Order of two Bloch levels at K in a hexagonal lattice with space group P3̄m1

A particle in the infinite continuum has H = −∇² + V, with

V = −0.3 C₁ − 0.1 C₂
C₁ = cos 2z
C₂ = cos(x + z) + cos(y − z) + cos(x − y − z)

The coordinates are the phases bᵢ·r of the cell's reciprocal basis, so ∇² = ∂x² + ∂x∂y + ∂y² + 0.25∂z², with energies in units of ħ²b₁²/2m. Reciprocal vectors G = (h, j, l) have integer entries, and |G|² = h² + hj + j² + 0.25l².

At Bloch vectors ±k, with k = (1/3, 1/3, 0), sector A is even under (x, y, z) → (x − y, x, −z), and odd under (−x + y, y, z). Sector B is even under (−x, −x + y, −z), and odd under (−x + y, y, z). Bound their lowest levels, E_A and E_B, and Δ = E_B − E_A.

Bounds are rounded outwards (lower ones down, upper ones up), and each term in a sum's upper bound is rounded up. Percentages, and bounds on Δ for this V, come from the printed numbers.

Term by term, V ≥ v = −(0.3×1 + 0.1×3) = −0.6.

Sector A has symmetrized waves of kinetic energy 7/12, 4/3, 19/12, …, of which six are needed.

function | kinetic energy t | mean square
f₁ = [sin(2x/3 − y/3) − sin(x/3 − 2y/3) − sin(x/3 + y/3)] sin z | 7/12 | 3/4
f₂ = [sin(2x/3 − y/3) − sin(x/3 − 2y/3) − sin(x/3 + y/3)] sin 2z | 4/3 | 3/4
f₃ = cos(5x/3 − 4y/3) − cos(5x/3 − y/3) − cos(4x/3 − 5y/3) + cos(4x/3 + y/3) + cos(x/3 − 5y/3) − cos(x/3 + 4y/3) | 7/3 | 3
f₄ = [sin(4x/3 − 2y/3) − sin(2x/3 − 4y/3) − sin(2x/3 + 2y/3)] sin 2z | 7/3 | 3/4
f₅ = [sin(2x/3 − y/3) − sin(x/3 − 2y/3) − sin(x/3 + y/3)] sin 3z | 31/12 | 3/4
f₆ = cos(5x/3 − 4y/3 − 2z) − cos(5x/3 − y/3 + 2z) − cos(4x/3 − 5y/3 − 2z) + cos(4x/3 + y/3 + 2z) + cos(x/3 − 5y/3 + 2z) − cos(x/3 + 4y/3 − 2z) | 10/3 | 3

C₁f₁ = −(1/2) f₁ + (1/2) f₅
C₂f₁ = (1/2) f₂ − (1/4) f₃ − (1/2) f₄ + (1/4) f₆
Vf₁ = 0.15 f₁ − 0.05 f₂ + 0.025 f₃ + 0.05 f₄ − 0.15 f₅ − 0.025 f₆

So f₁ has energy θ = 7/12 + 0.15 = 11/15, and squared couplings (after normalization) w₂ = 0.05² = 0.0025, w₃ = 0.025²×4 = 0.0025, w₄ = 0.05² = 0.0025, w₅ = 0.15² = 0.0225 and w₆ = 0.025²×4 = 0.0025. W = V − v is nonnegative with mean 0.75 in f₁, so Cauchy–Schwarz gives W ≥ |Wf₁⟩⟨Wf₁|/⟨f₁, Wf₁⟩ (Aronszajn). This rank-one term lifts the lowest level of −∇² + v from −1/60 to at least E, for any E between that and the next level, 11/15, at which Σ w/(t + v − E) ≤ 0.75²/(E + 1/60) − 0.75. At E = 0.673 the left side is 0.0025/(181/3000) + 0.005/(3181/3000) + 0.0225/(3931/3000) + 0.0025/(6181/3000) ≤ 0.0415 + 0.0048 + 0.0172 + 0.0013 = 0.0648 and the right is at least 0.0656, so E_A ≥ 0.673. V averages 0 in f₅, so f₁ + u f₅ has energy (11/15 − 0.3 u + (31/12) u²)/(1 + u²), and u = 0.081 gives E_A ≤ 0.722.

Sector B starts at t = 1/3, 7/12, 4/3, …, of which five are needed.

function | t | mean square
g₁ = sin(2x/3 − y/3) − sin(x/3 − 2y/3) − sin(x/3 + y/3) | 1/3 | 3/2
g₂ = [sin(2x/3 − y/3) − sin(x/3 − 2y/3) − sin(x/3 + y/3)] cos z | 7/12 | 3/4
g₃ = [sin(2x/3 − y/3) − sin(x/3 − 2y/3) − sin(x/3 + y/3)] cos 2z | 4/3 | 3/4
g₄ = [sin(4x/3 − 2y/3) − sin(2x/3 − 4y/3) − sin(2x/3 + 2y/3)] cos z | 19/12 | 3/4
g₅ = sin(5x/3 − 4y/3 − z) + sin(5x/3 − y/3 + z) − sin(4x/3 − 5y/3 − z) − sin(4x/3 + y/3 + z) − sin(x/3 − 5y/3 + z) − sin(x/3 + 4y/3 − z) | 31/12 | 3

C₁g₁ = g₃
C₂g₁ = g₂ − g₄ + (1/2) g₅
Vg₁ = −0.1 g₂ − 0.3 g₃ + 0.1 g₄ − 0.05 g₅

Here θ = 1/3, and w₂ = 0.1²/2 = 0.005, w₃ = 0.3²/2 = 0.045, w₄ = 0.1²/2 = 0.005 and w₅ = 0.05²×2 = 0.005. Now W has mean 0.6, and E = −0.03 lies between −4/15 and −1/60. The sum is 0.005/(1/75) + 0.045/(229/300) + 0.005/(76/75) + 0.005/(151/75) ≤ 0.375 + 0.059 + 0.005 + 0.003 = 0.442, against 0.6²/(71/300) − 0.6 ≥ 0.921, so E_B ≥ −0.03. V averages 0 in g₃, so g₁ + u g₃ has energy (1/3 − 0.3 u + (2/3) u²)/(1 + 0.5 u²), and u = 0.29 gives E_B ≤ 0.30.

So far −0.752 ≤ Δ ≤ −0.373, which already puts B lower. Now let P project on a sector's n functions of least kinetic energy, listed above or not. Ritz's upper bound ignores the rest. Schur's lower bound keeps the couplings to them, but lowers V to −0.6 among them. Aronszajn's lowers W = V + 0.6 ≥ 0 to WP(PWP)⁻¹PW, and also bounds the second level, which Temple's inequality needs.

sector | n | Ritz (upper) | Schur | Aronszajn | Temple | (upper − best lower)/splitting | time
A | 1 | 0.734 | 0.670 | 0.673 | −0.084 | 13% | 4 ms
A | 3 | 0.730 | 0.704 | 0.705 | 0.675 | 5.3% | 4 ms
A | 8 | 0.7133 | 0.7119 | 0.7120 | 0.7087 | 0.28% | 4 ms
A | 20 | 0.712292 | 0.712248 | 0.712249 | 0.711924 | 0.0092% | 5 ms
A | 45 | 0.71225331 | 0.71225326 | 0.71225326 | 0.71225263 | 1.1×10⁻⁵% | 8 ms
B | 1 | 0.34 | −0.04 | −0.03 | no bound | 79% | 4 ms
B | 4 | 0.255 | 0.240 | 0.241 | 0.164 | 3.0% | 4 ms
B | 10 | 0.24483 | 0.24410 | 0.24413 | 0.23410 | 0.15% | 4 ms
B | 23 | 0.2442217 | 0.2442139 | 0.2442140 | 0.2440034 | 0.0016% | 5 ms

Hence −0.46803931 ≤ Δ ≤ −0.46803156, and B is lower. Among all the levels at this k (uncertified), E_B is band 1.

First-order perturbation theory gives Δ = −0.4. Second order gives 11/15 − 0.0025/0.75 − 0.005/1.75 − 0.0225/2 − 0.0025/2.75 ≈ 0.71498 for A, which is provably too high, by about 0.58% of |Δ|. For B it gives 1/3 − 0.005/0.25 − 0.045/1 − 0.005/1.25 − 0.005/2.25 ≈ 0.26211, which is provably too high, by about 3.8% of |Δ|.

By Hellmann–Feynman, ⟨C⟩ is a level's slope in that term's amplitude. Every term has mean 0 in g₁. The means in the converged states are uncertified, and the last column is proved.

term | mean in f₁ | in state A | in state B | Δ without the term
C₁ | −1/2 | −0.41 | 0.35 | [−0.269, −0.268]
C₂ | 0 | 0.18 | 0.78 | [−0.432, −0.431]